Stacking of close-packed layers, with J₁, J₂, J₃, J₄, J₅ and K

An infinite stack of close-packed layers has each layer in position A, B or C, unlike the one below. Let σᵢ = +1 if the step to layer i is A→B, B→C or C→A, and −1 otherwise. The energy is the sum over i of w = −J₁σᵢ₋₁σᵢ − J₂σᵢ₋₂σᵢ − J₃σᵢ₋₃σᵢ − J₄σᵢ₋₄σᵢ − J₅σᵢ₋₅σᵢ − Kσᵢ₋₅σᵢ₋₄σᵢ₋₁σᵢ. Bound the least energy per layer, E₀, over all sequences, for (J₁, J₂, J₃, J₄, J₅, K) = (−4, −3, −1, −3, 2, −2), (5, −4, −4, −4, 4, −1) and (−1, −2, −1, −2, −1, −1).

Call a layer h if its two neighbours have the same position, and c otherwise. Then σ changes sign exactly at the h layers, so the letters fix every term. A sequence is a walk v → v′ on 16 states, the last four symbols, and w(x) is the cost of appending x. For any function u, u(v′) − u(v) telescopes, so E₀ ≥ min [w + u(v′) − u(v)] over all steps. Any cycle's mean cost is an upper bound, and the best u reaches the minimum mean cycle.

For (−4, −3, −1, −3, 2, −2), no step is cheaper than appending h to cccc, so E₀ ≥ −4 − 3 − 1 − 3 + 2 − 2 = −11. Let fₖ(v) = min [w + fₖ₋₁(v′)], with f₀ = 0, be the least cost of k steps from v.

v | w(c) | w(h) | f₁ | f₂ | f₃ | f₄
cccc | 11 | −11 | −11 | −12 | −17 | −20
ccch | 1 | −1 | −1 | −6 | −9 | −14
cchc | 7 | −7 | −7 | −10 | −15 | −18
cchh | 5 | −5 | −5 | −8 | −13 | −22
chcc | 9 | −9 | −9 | −16 | −23 | −26
chch | 3 | −3 | −3 | −8 | −11 | −16
chhc | 9 | −9 | −9 | −12 | −17 | −20
chhh | 3 | −3 | −3 | −8 | −17 | −20
hccc | 11 | −11 | −11 | −12 | −17 | −20
hcch | −7 | 7 | −7 | −14 | −17 | −22
hchc | −1 | 1 | −1 | −10 | −17 | −24
hchh | 5 | −5 | −5 | −8 | −13 | −22
hhcc | 1 | −1 | −1 | −10 | −15 | −18
hhch | 3 | −3 | −3 | −8 | −11 | −16
hhhc | 9 | −9 | −9 | −12 | −17 | −20
hhhh | −5 | 5 | −5 | −14 | −17 | −22

Cutting the walk into free pieces of k steps gives E₀ ≥ min fₖ/k = −11, −8, −23/3, −13/2. Karp's algorithm finds the cycle (chhhh) = 15R, which gives E₀ ≤ −5, leaving gaps of 38%, 19%, 17%, 9.4%. Gaps are relative to the full range of the energy per layer, from the minimum to the maximum mean cycle, 16. Take u = min [fₖ + 5k] over k = 0 to 4. Then no excess Δ = w + u(v′) − u(v) + 5 is negative:

v | u | Δ(c) | Δ(h)
cccc | −6 | 16 | 0
ccch | 0 | 4 | 2
cchc | −2 | 6 | 0
cchh | −2 | 8 | 0
chcc | −8 | 16 | 0
chch | 0 | 4 | 0
chhc | −4 | 18 | 0
chhh | −2 | 6 | 0
hccc | −6 | 16 | 0
hcch | −4 | 0 | 14
hchc | −4 | 0 | 10
hchh | −2 | 8 | 0
hhcc | 0 | 0 | 0
hhch | 0 | 4 | 0
hhhc | −4 | 18 | 0
hhhh | −4 | 0 | 10

Δ vanishes along hhhh → hhhc → hhch → hchh → chhh → hhhh, which repeats (chhhh), the polytype 15R with layers ABCBCBCACACABAB, so E₀ = (3J₁ − J₂ − J₃ + 3J₄ − 5J₅ − K)/5 = −5. No other cycle ties. A cheapest fault, …(chhhh) chcchchhhh (chhhh)…, pays 4 on hhch → hchc. Now vary J₅ alone. As E₀ is concave, certificates at the crossings and limits (not shown) prove the whole table.

a ground state | E₀ | range
(chchh) = 10H | (5J₅ − 13)/5 | J₅ ≤ −9/10
(cchchhch) = 8H | −7/2 | −9/10 ≤ J₅ ≤ 1/6
(cchchhhhch) = 10H | (−17 − 3J₅)/5 | 1/6 ≤ J₅ ≤ 1
(chhhh) = 15R | −3 − J₅ | J₅ ≥ 1

For (5, −4, −4, −4, 4, −1), no step is cheaper than appending c to hcch, so E₀ ≥ −5 − 4 − 4 − 4 − 4 − 1 = −22.

v | w(c) | w(h) | f₁ | f₂ | f₃ | f₄
cccc | 4 | −4 | −4 | −16 | −20 | −24
ccch | −12 | 12 | −12 | −16 | −20 | −42
cchc | −4 | 4 | −4 | −8 | −30 | −34
cchh | −4 | 4 | −4 | −8 | −14 | −24
chcc | 4 | −4 | −4 | −26 | −30 | −34
chch | −12 | 12 | −12 | −26 | −30 | −52
chhc | −4 | 4 | −4 | −10 | −20 | −32
chhh | −4 | 4 | −4 | −10 | −12 | −26
hccc | 10 | −10 | −10 | −22 | −26 | −30
hcch | −22 | 22 | −22 | −26 | −30 | −52
hchc | −14 | 14 | −14 | −18 | −40 | −44
hchh | 2 | −2 | −2 | −6 | −12 | −18
hhcc | −6 | 6 | −6 | −16 | −28 | −32
hhch | −6 | 6 | −6 | −20 | −24 | −46
hhhc | 2 | −2 | −2 | −8 | −22 | −26
hhhh | −14 | 14 | −14 | −16 | −22 | −36

So E₀ ≥ min fₖ/k = −22, −13, −40/3, −13. Karp's algorithm finds the cycle (cch) = 6H, which gives E₀ ≤ −10, leaving gaps of 50%, 13%, 14%, 13%. Gaps are relative to the full range, 24. Take u = min [fₖ + 10k] over k = 0 to 4. Then no excess Δ = w + u(v′) − u(v) + 10 is negative:

v | u | Δ(c) | Δ(h)
cccc | 0 | 14 | 4
ccch | −2 | 0 | 24
cchc | 0 | 0 | 2
cchh | 0 | 6 | 14
chcc | −6 | 18 | 0
chch | −12 | 0 | 34
chhc | 0 | 6 | 8
chhh | 0 | 6 | 10
hccc | −2 | 22 | 0
hcch | −12 | 0 | 44
hchc | −10 | 0 | 22
hchh | 0 | 12 | 8
hhcc | 0 | 2 | 4
hhch | −6 | 0 | 22
hhhc | 0 | 12 | 2
hhhh | −4 | 0 | 24

Δ vanishes along hcch → cchc → chcc → hcch, which repeats (cch), the polytype 6H with layers ABCACB, so E₀ = (J₂ + 3J₃ + J₄ + K − J₁ − J₅)/3 = −10. No other cycle ties. A cheapest fault, …(cch) chcch (cch)…, pays 2 on cchc → chch. Now vary J₄ alone.

a ground state | E₀ | range
(ccch) = 8H | (2J₄ − 3)/2 | J₄ ≤ −43/4
(cch) = 6H | (J₄ − 26)/3 | −43/4 ≤ J₄ ≤ −13/4
(cchch) = 15R | (−52 − J₄)/5 | −13/4 ≤ J₄ ≤ 37/4
(ch) = 4H | −3 − J₄ | J₄ ≥ 37/4

For (−1, −2, −1, −2, −1, −1), no step is cheaper than appending h to cccc, so E₀ ≥ −1 − 2 − 1 − 2 − 1 − 1 = −8.

v | w(c) | w(h) | f₁ | f₂ | f₃ | f₄
cccc | 8 | −8 | −8 | −12 | −12 | −14
ccch | −4 | 4 | −4 | −4 | −6 | −10
cchc | 0 | 0 | 0 | −2 | −6 | −8
cchh | 4 | −4 | −4 | −6 | −8 | −10
chcc | 2 | −2 | −2 | −6 | −6 | −8
chch | 2 | −2 | −2 | −2 | −8 | −10
chhc | 6 | −6 | −6 | −8 | −8 | −10
chhh | −2 | 2 | −2 | −4 | −6 | −6
hccc | 4 | −4 | −4 | −8 | −8 | −10
hcch | −4 | 4 | −4 | −4 | −6 | −10
hchc | 0 | 0 | 0 | −2 | −6 | −8
hchh | 0 | 0 | 0 | −6 | −8 | −8
hhcc | 2 | −2 | −2 | −6 | −6 | −8
hhch | −2 | 2 | −2 | −2 | −4 | −8
hhhc | 2 | −2 | −2 | −4 | −4 | −6
hhhh | −2 | 2 | −2 | −4 | −6 | −6

So E₀ ≥ min fₖ/k = −8, −6, −4, −7/2. Karp's algorithm finds the cycle (cch) = 6H, which gives E₀ ≤ −2, leaving gaps of 60%, 40%, 20%, 15%. Gaps are relative to the full range, 10. Take u = min [fₖ + 2k] over k = 0 to 4. Then no excess Δ = w + u(v′) − u(v) + 2 is negative:

v | u | Δ(c) | Δ(h)
cccc | −8 | 10 | 0
ccch | −2 | 0 | 6
cchc | 0 | 0 | 0
cchh | −2 | 4 | 0
chcc | −2 | 2 | 0
chch | −2 | 6 | 0
chhc | −4 | 10 | 0
chhh | 0 | 0 | 4
hccc | −4 | 2 | 0
hcch | −2 | 0 | 6
hchc | 0 | 0 | 0
hchh | −2 | 0 | 4
hhcc | −2 | 2 | 0
hhch | 0 | 0 | 2
hhhc | 0 | 2 | 0
hhhh | 0 | 0 | 4

Δ vanishes along hcch → cchc → chcc → hcch, which repeats (cch), the polytype 6H with layers ABCACB, so E₀ = (J₂ + 3J₃ + J₄ + K − J₁ − J₅)/3 = −2. Other cycles, such as (chchh) = 10H and (cchchhch) = 8H, have no excess either. In all, 10 steps on 8 states lie on such cycles. The largest eigenvalue of their adjacency matrix is the root 1.1939 of x⁵ − x² − 1, whose logarithm, 0.177, is the residual entropy per layer. Now vary J₂ alone.

a ground state | E₀ | range
(ch) = 4H | 3 + J₂ | J₂ ≤ −19/2
(chchh) = 10H | (3J₂ − 4)/5 | −19/2 ≤ J₂ ≤ −2
(cch) = 6H | (J₂ − 4)/3 | −2 ≤ J₂ ≤ −1/2
(cccch) = 10H | (−8 − J₂)/5 | −1/2 ≤ J₂ ≤ 2
(h) = 2H | −J₂ | J₂ ≥ 2